Density-matrix bounds for SnH₃⁻ as the orbital space grows

The model geometry is C3v, with these bond lengths in Å: each Sn–H 1.81. Angle: H1–Sn–H2 92°. H(M) is the Coulomb Hamiltonian of 8 electrons in the 4 highest filled orbitals of restricted Hartree–Fock/def2-SVP (core potential on Sn) and the first M − 4 of their MP2 natural virtual orbitals, with 9 inner orbitals (6 a′, 3 a″) kept full. This finite model is defined by its integrals in double precision, and its lower bounds say nothing about the continuum.

Orbitals (Cs labels; main atomic weights; outer means beyond the valence shells):
1 (a′): σ(Sn–H); Sn 5s 56%, H 1s 41%
2 (a′): σ(Sn–H1); H1 1s 42%, Sn 5p 36%
3 (a″): σ(Sn–H2, Sn–H3); H2/H3 1s 63%, Sn 5p 36%
4 (a′): on Sn; Sn 5p 66%, Sn 5s 21%
5 (a′): σ*(Sn–H1); Sn 5p 61%, H1 1s 23%
6 (a″): σ*(Sn–H2, Sn–H3); Sn 5p 61%, H2/H3 1s 35%
7 (a′): σ*(Sn–H); H 1s 46%, Sn 5p 30%
8 (a′), 9 (a′), 10 (a″), 11 (a′): outer

E(M) is its lowest singlet eigenvalue, in millihartree (mEh) from the Hartree–Fock determinant Φ, at −215.0629 hartree. How tight are the lower bounds at M = 6, 7, 8, 10 and 11, and does a bound for one space hold in the next?

Energy bounds are rounded outwards (lower ones down, upper ones up), and the tabulated MP2, CCSD and CCSD(T) energies towards E. The gaps and percentages that follow come from the printed numbers.

⟨H⟩ is linear in the one- and two-electron density matrices (the moments), so its minimum under conditions that every state obeys is a lower bound, here certified in interval arithmetic. The minimizing moments are called the optimum. With annihilators a, occupations n = a†a and their total N, ⟨B†B⟩ ≥ 0 for any linear combination B of monomials aa (D), a†a† (Q) or a†a (G). For aaa (T1) or a†aa (T2), the three-electron terms cancel in ⟨B†B + BB†⟩ ≥ 0. The moments are spin-invariant, and obey the sum rules ⟨X(N − 8)⟩ = ⟨XS_z⟩ = 0 for X = 1 or a†a.

The MP2 occupations of orbitals 5 to 11 are 0.021, 0.021, 0.014, 0.0082, 0.0063, 0.0063, 0.0059. Full CI gives the trial states Ψ, which are numerically exact.
M | determinants | totally symmetric singlet functions | distinct moments | E ≤
6 | C(6,4)² = 225 | 57 | 204 | −20.8102
7 | C(7,4)² = 1,225 | 260 | 365 | −42.6748
8 | C(8,4)² = 4,900 | 924 | 616 | −49.7706
10 | C(10,4)² = 44,100 | 7,028 | 1,391 | −64.13
11 | C(11,4)² = 108,900 | 16,542 | 2,041 | −69.26

Lower bounds, each with its gap over the correlation energy −E(M) and its seconds (– was not run):
M | DQ | DQG | DQG+T1 | DQG+T1+T2
6 | −31.40 (51%, 0.03) | −21.654 (4.1%, 0.05) | −21.082 (1.3%, 0.09) | −20.8159 (0.027%, 0.5)
7 | −80.2 (88%, 0.08) | −47.92 (12%, 0.2) | −44.400 (4.0%, 0.3) | −42.7234 (0.11%, 2.2)
8 | −146.3 (194%, 0.1) | −60.20 (21%, 0.2) | −52.92 (6.3%, 0.6) | −49.9027 (0.27%, 4.4)
10 | −269 (319%, 2.2) | −83.29 (30%, 2.1) | −71.43 (11%, 5.2) | –
11 | −333 (381%, 19) | −92.3 (33%, 18) | −79.13 (14%, 53) | –

At M = 6 (moments are uncertified), the DQG optimum violates T1, for example on orbitals 2 [σ(Sn–H1)], 3 [σ(Sn–H2, Sn–H3)], 4 [on Sn], 5 [σ*(Sn–H1)] and 6 [σ*(Sn–H2, Sn–H3)]. Take B₁ = a₄↑a₂↓a₂↑, B₂ = a₄↑a₃↓a₃↑, B₃ = a₅↓a₅↑a₄↑ and B₄ = a₆↓a₆↑a₄↑ (braces are anticommutators).
rounded mean of | Ψ | DQG
{B₁†, B₁} = n₂↑n₂↓n₄↑ + (1−n₂↑)(1−n₂↓)(1−n₄↑) = 1 − n₂↑ − n₂↓ − n₄↑ + n₂↑n₂↓ + n₂↑n₄↑ + n₂↓n₄↑ | 0.9818 | 0.9824
{B₂†, B₂} = n₃↑n₃↓n₄↑ + (1−n₃↑)(1−n₃↓)(1−n₄↑) | 0.9818 | 0.9824
{B₃†, B₃} = n₄↑n₅↑n₅↓ + (1−n₄↑)(1−n₅↑)(1−n₅↓) | 0.0101 | 0.0094
{B₄†, B₄} = n₄↑n₆↑n₆↓ + (1−n₄↑)(1−n₆↑)(1−n₆↓) | 0.0101 | 0.0094
{B₁†, B₂} = [n₄↑ + (1−n₄↑)]a†₂↑a†₂↓a₃↓a₃↑ = a†₂↑a†₂↓a₃↓a₃↑ | 0.0022 | 0.0018
{B₁†, B₃} = [n₄↑ + (1−n₄↑)]a†₂↑a†₂↓a₅↓a₅↑ = a†₂↑a†₂↓a₅↓a₅↑ | −0.0623 | −0.0697
{B₁†, B₄} = [n₄↑ + (1−n₄↑)]a†₂↑a†₂↓a₆↓a₆↑ = a†₂↑a†₂↓a₆↓a₆↑ | −0.0179 | −0.0133
{B₂†, B₃} = [n₄↑ + (1−n₄↑)]a†₃↑a†₃↓a₅↓a₅↑ = a†₃↑a†₃↓a₅↓a₅↑ | −0.0179 | −0.0133
{B₂†, B₄} = [n₄↑ + (1−n₄↑)]a†₃↑a†₃↓a₆↓a₆↑ = a†₃↑a†₃↓a₆↓a₆↑ | −0.0623 | −0.0697
{B₃†, B₄} = [n₄↑ + (1−n₄↑)]a†₅↑a†₅↓a₆↓a₆↑ = a†₅↑a†₅↓a₆↓a₆↑ | 0.0063 | 0.0068
For B = B₁ − B₂ + 14B₃ − 14B₄, the last column gives ⟨B†B + BB†⟩ = 0.9824 + 0.9824 + 196×0.0094 + 196×0.0094 − 2×0.0018 − 28×0.0697 + 28×0.0133 + 28×0.0133 − 28×0.0697 − 392×0.0068 = −0.1780, against 0.9624 in Ψ. Alone, this 4×4 block gains next to nothing.

At M = 6, the DQG optimum violates T2, for example on orbitals 2 [σ(Sn–H1)], 3 [σ(Sn–H2, Sn–H3)] and 4 [on Sn]. Take B₁ = a†₄↓a₃↑a₂↑, B₂ = a†₃↓a₄↑a₂↑ and B₃ = a†₂↓a₄↑a₃↑.
rounded mean of | Ψ | DQG
{B₁†, B₁} = n₂↑n₃↑(1−n₄↓) + (1−n₂↑)(1−n₃↑)n₄↓ = n₄↓ + n₂↑n₃↑ − n₂↑n₄↓ − n₃↑n₄↓ | 0.00895 | 0.00844
{B₂†, B₂} = n₂↑(1−n₃↓)n₄↑ + (1−n₂↑)n₃↓(1−n₄↑) | 0.00446 | 0.00532
{B₃†, B₃} = (1−n₂↓)n₃↑n₄↑ + n₂↓(1−n₃↑)(1−n₄↑) | 0.00446 | 0.00532
{B₁†, B₂} = −[n₂↑ + (1−n₂↑)]a†₃↑a†₃↓a₄↓a₄↑ = −a†₃↑a†₃↓a₄↓a₄↑ | −0.00528 | −0.00608
{B₁†, B₃} = [n₃↑ + (1−n₃↑)]a†₂↑a†₂↓a₄↓a₄↑ = a†₂↑a†₂↓a₄↓a₄↑ | 0.00528 | 0.00608
{B₂†, B₃} = −[n₄↑ + (1−n₄↑)]a†₂↑a†₂↓a₃↓a₃↑ = −a†₂↑a†₂↓a₃↓a₃↑ | −0.00224 | −0.00183
For B = B₁ + B₂ − B₃, the last column gives ⟨B†B + BB†⟩ = 0.00844 + 0.00532 + 0.00532 − 2×0.00608 − 2×0.00608 + 2×0.00183 = −0.00158, against 0.00123 in Ψ. Alone, this 3×3 block gives E ≥ −21.563, closing 11% of the gap.

At M = 7, the DQG optimum violates T1, for example on orbitals 1 [σ(Sn–H)], 4 [on Sn], 5 [σ*(Sn–H1)] and 6 [σ*(Sn–H2, Sn–H3)]. Take B₁ = a₆↑a₅↑a₁↓ and B₂ = a₆↑a₅↑a₄↓.
rounded mean of | Ψ | DQG
{B₁†, B₁} = n₁↓n₅↑n₆↑ + (1−n₁↓)(1−n₅↑)(1−n₆↑) = 1 − n₁↓ − n₅↑ − n₆↑ + n₁↓n₅↑ + n₁↓n₆↑ + n₅↑n₆↑ | 0.0028 | 0.0065
{B₂†, B₂} = n₄↓n₅↑n₆↑ + (1−n₄↓)(1−n₅↑)(1−n₆↑) | 0.0024 | 0.0014
{B₁†, B₂} = [n₅↑n₆↑ − (1−n₅↑)(1−n₆↑)]a†₁↓a₄↓ = −(1 − n₅↑ − n₆↑)a†₁↓a₄↓ | 0.0022 | 0.0063
In the last column the cross term's size exceeds the Cauchy–Schwarz limit √(0.0065×0.0014) = 0.0030. For B = B₁ − B₂, ⟨B†B + BB†⟩ = 0.0065 + 0.0014 − 2×0.0063 = −0.0047, against 0.0008 in Ψ. Alone, this 2×2 block gives E ≥ −47.87, closing 1.0% of the gap.

At M = 7, the DQG optimum violates T2, for example on orbitals 5 [σ*(Sn–H1)] and 7 [σ*(Sn–H)]. Take B₁ = a†₅↓a₇↑a₅↑ and B₂ = a†₇↓a₇↑a₅↑.
rounded mean of | Ψ | DQG
{B₁†, B₁} = n₅↑(1−n₅↓)n₇↑ + (1−n₅↑)n₅↓(1−n₇↑) = n₅↓ − n₅↑n₅↓ + n₅↑n₇↑ − n₅↓n₇↑ | 0.0025 | 0.0048
{B₂†, B₂} = n₅↑n₇↑(1−n₇↓) + (1−n₅↑)(1−n₇↑)n₇↓ | 0.0040 | 0.0005
{B₁†, B₂} = −[n₅↑n₇↑ − (1−n₅↑)(1−n₇↑)]a†₇↓a₅↓ = (1 − n₅↑ − n₇↑)a†₇↓a₅↓ | 0.0028 | 0.0025
In the last column the cross term's size exceeds the Cauchy–Schwarz limit √(0.0048×0.0005) = 0.0015. For B = B₁ − 2B₂, ⟨B†B + BB†⟩ = 0.0048 + 4×0.0005 − 4×0.0025 = −0.0032, against 0.0073 in Ψ. Alone, this 2×2 block gains next to nothing.

The best bounds enclose the fall in E at each step. The last two columns name the first trial state that lies below the smaller space's lower bound.
step | at least | at most | undercuts DQG | undercuts DQ
6 → 7 | −20.8159 − (−42.6748) = 21.8589 | −20.8102 − (−42.7234) = 21.9132 | M = 7 | M = 7
7 → 8 | −42.7234 − (−49.7706) = 7.0472 | −42.6748 − (−49.9027) = 7.2279 | M = 8 | none here
8 → 10 | −49.9027 − (−64.13) = 14.2273 | −49.7706 − (−71.43) = 21.6594 | M = 10 | none here
10 → 11 | −71.43 − (−69.26) = −2.17, but 0 since the spaces are nested | −64.13 − (−79.13) = 15 | none here | none here
So a bound does not carry over: the best one for M = 6, 7 or 8 is provably false in the next space.

Floating-point approximations, and the side of E(M) on which the bounds put them:
M | MP2 | CCSD | CCSD(T)
6 | −14.8 above | −20.7911 above | −20.8026 above
7 | −27.9 above | −42.516 above | −42.628 above
8 | −34.0 above | −49.34 above | −49.636 above
10 | −46.5 above | −63.19 above | −63.89 above
11 | −50.8 above | −68.05 above | −68.96 above
With all 28 virtual orbitals, MP2 gives −102.0.